Closed-form bounds for a benzenoid C₃₄H₂₀ hydrocarbon of eight rings in the Hubbard model

The molecule is C₃₄H₂₀, with the SMILES c1ccc2cc3cc4c(cc3cc2c1)c1ccccc1c1ccc2ccc3ccccc3c2c14. Its 34 carbons, numbered in that order, have one π orbital each, and the 41 bonds are 1–2–…–14, 15–16–…–34, 1–14, 4–13, 6–11, 8–34, 9–15, 15–20, 21–34, 24–33 and 27–32. The Hamiltonian is H = −t Σ hᵢⱼ + U Σ nᵢ↑nᵢ↓, where hᵢⱼ = Σσ (c†ᵢσ cⱼσ + h.c.) hops along a bond. Here t = 1 and U = 6, so energies are in units of t.

We bracket E₀, the lowest energy of this finite lattice model with 34 π electrons, from the bond graph and its spectrum. Working figures are rounded, while bounds come from interval arithmetic.

Bounds are rounded outwards (lower ones down, upper ones up), and working figures to the nearest. Gaps and percentages come from the printed bounds.

The graph is bipartite, with the 17 atoms 1, 3, 5, 7, 9, 11, 13, 16, 18, 20, 22, 24, 26, 28, 30, 32 and 34 on one sublattice and 17 on the other, so by Lieb's theorem the ground state has spin 0. Its adjacency matrix A has no zero eigenvalues, and the eigenvalues are ±x, where y = x² solves y¹⁷ − 41y¹⁶ + 758y¹⁵ − … − 1849 = 0. So x = 2.6164, 2.4077, 2.2896, 1.9830, 1.9408, 1.6425, 1.5313, 1.4355, 1.3459, 1.2477, 1.1653, 1.0726, 0.8871, 0.8629, 0.6617, 0.5918 and 0.3410. Dropping the repulsion gives E₀ ≥ −2Σx ≥ −48.046.

At half filling the repulsion equals 3Σ(nᵢ − 1)². Shared equally among each atom's bonds, it leaves 41 dimers, whose lowest states are singlets at w/2 − √(w²/4 + 4), with w the mean of 6/degree over the two ends.

degrees | bonds | w | energy ≥
2 and 2 | 11 | 3 | −1.0000
2 and 3 | 18 | 5/2 | −1.1085
3 and 3 | 12 | 2 | −1.2361

These add up to −45.7862. Give each atom all of its repulsion and half of each hop. Its d neighbours act as one orbital with hopping √d/2, so that star's lowest energy is 1.5 − √(2.25 + d). With 20 of degree 2 and 14 of degree 3, E₀ ≥ −20×0.5616 − 14×0.7913 = −22.3102.

Langer and Mattis's bound splits H − 51 by spin, into two copies of Tσ + 1.5Σsᵢ(nᵢσ − ½), where Tσ is one spin's hopping and sᵢ = 2nᵢ,−σ − 1 = ±1 is conserved. With s the diagonal matrix of those signs, each is at least −½tr√(A² + 2.25 − 1.5(As + sA)). Changing sign on one sublattice reverses only the last term, so by concavity it can be dropped:
E₀ ≥ 51 − tr√(A² + 2.25) ≈ 51 − 2(3.0159 + 2.8367 + 2.7372 + 2.4864 + 2.4529 + 2.2244 + 2.1436 + 2.0762 + 2.0153 + 1.9511 + 1.8995 + 1.8440 + 1.7427 + 1.7305 + 1.6395 + 1.6125 + 1.5383) = −20.8934, and the certified bound is E₀ ≥ −20.894.

For upper bounds, let the two spins fill the negative levels of −A with opposite staggered potentials ±Δ. At Δ = 2.6, with ω = √(x² + Δ²), each eigenvalue ±x contributes −x²/ω to the hopping energy and Δ/ω to the total staggered moment.

x | eigenvalues | ω | x²/ω | Δ/ω
2.6164 | 2 | 3.6886 | 1.8559 | 0.7049
2.4077 | 2 | 3.5436 | 1.6359 | 0.7337
2.2896 | 2 | 3.4644 | 1.5132 | 0.7505
1.9830 | 2 | 3.2699 | 1.2026 | 0.7951
1.9408 | 2 | 3.2445 | 1.1610 | 0.8014
1.6425 | 2 | 3.0754 | 0.8772 | 0.8454
1.5313 | 2 | 3.0174 | 0.7771 | 0.8617
1.4355 | 2 | 2.9700 | 0.6938 | 0.8754
1.3459 | 2 | 2.9277 | 0.6187 | 0.8881
1.2477 | 2 | 2.8839 | 0.5398 | 0.9016
1.1653 | 2 | 2.8492 | 0.4766 | 0.9125
1.0726 | 2 | 2.8126 | 0.4090 | 0.9244
0.8871 | 2 | 2.7472 | 0.2865 | 0.9464
0.8629 | 2 | 2.7395 | 0.2718 | 0.9491
0.6617 | 2 | 2.6829 | 0.1632 | 0.9691
0.5918 | 2 | 2.6665 | 0.1313 | 0.9751
0.3410 | 2 | 2.6223 | 0.0443 | 0.9915

The hopping energy is −25.3158, and the moment per atom is m = 0.87211. Each atom's double occupancy is (1 − mᵢ²)/4, and uneven moments only lower the total, so this spin-density wave's repulsion is at most 51(1 − m²) ≈ 12.2106, and E₀ ≤ −13.105. A self-consistent unrestricted determinant reaches −13.131, with |n↑ − n↓| = 0.89 (1, 2, 3, 5, 7, 10, 12, 14, 16, 17, 18, 19, 22, 23, 25, 26, 28, 29, 30, 31), 0.85 (33, 34) and 0.84 (4, 6, 8, 9, 11, 13, 15, 20, 21, 24, 27, 32) on the atoms in brackets.

A product of singlets puts the six-electron ground state on the hexagons {1, 2, 3, 4, 13, 14}, {6, 7, 8, 9, 10, 11}, {15, 16, 17, 18, 19, 20}, {21, 22, 23, 24, 33, 34} and {27, 28, 29, 30, 31, 32} (at most −2.6485 each) and the two-electron one on 25–26 (3 − √13 = −0.6056), and leaves one electron on each of atoms 5 and 12. The other 10 bonds average to zero, so E₀ ≤ −13.848.

With the product of singlets, −20.894 ≤ E₀ ≤ −13.848, a gap of 51% of that state's binding energy from separate atoms. Redoing the closed-form constructions at other U, with Δ retuned (to 0, the free determinant, for U ≤ 2), gives:

U | E₀ ≥ | ≤ spin-density wave | ≤ product of singlets | gap to the best of these
0.5 | −44.043 | −43.795 | −38.141 | 0.57%
1 | −40.511 | −39.545 | −34.567 | 2.4%
2 | −34.640 | −31.045 | −28.283 | 12%
4 | −26.331 | −18.773 | −19.171 | 37%
8 | −17.150 | −10.004 | −10.712 | 60%
16 | −9.690 | −5.092 | −5.547 | 75%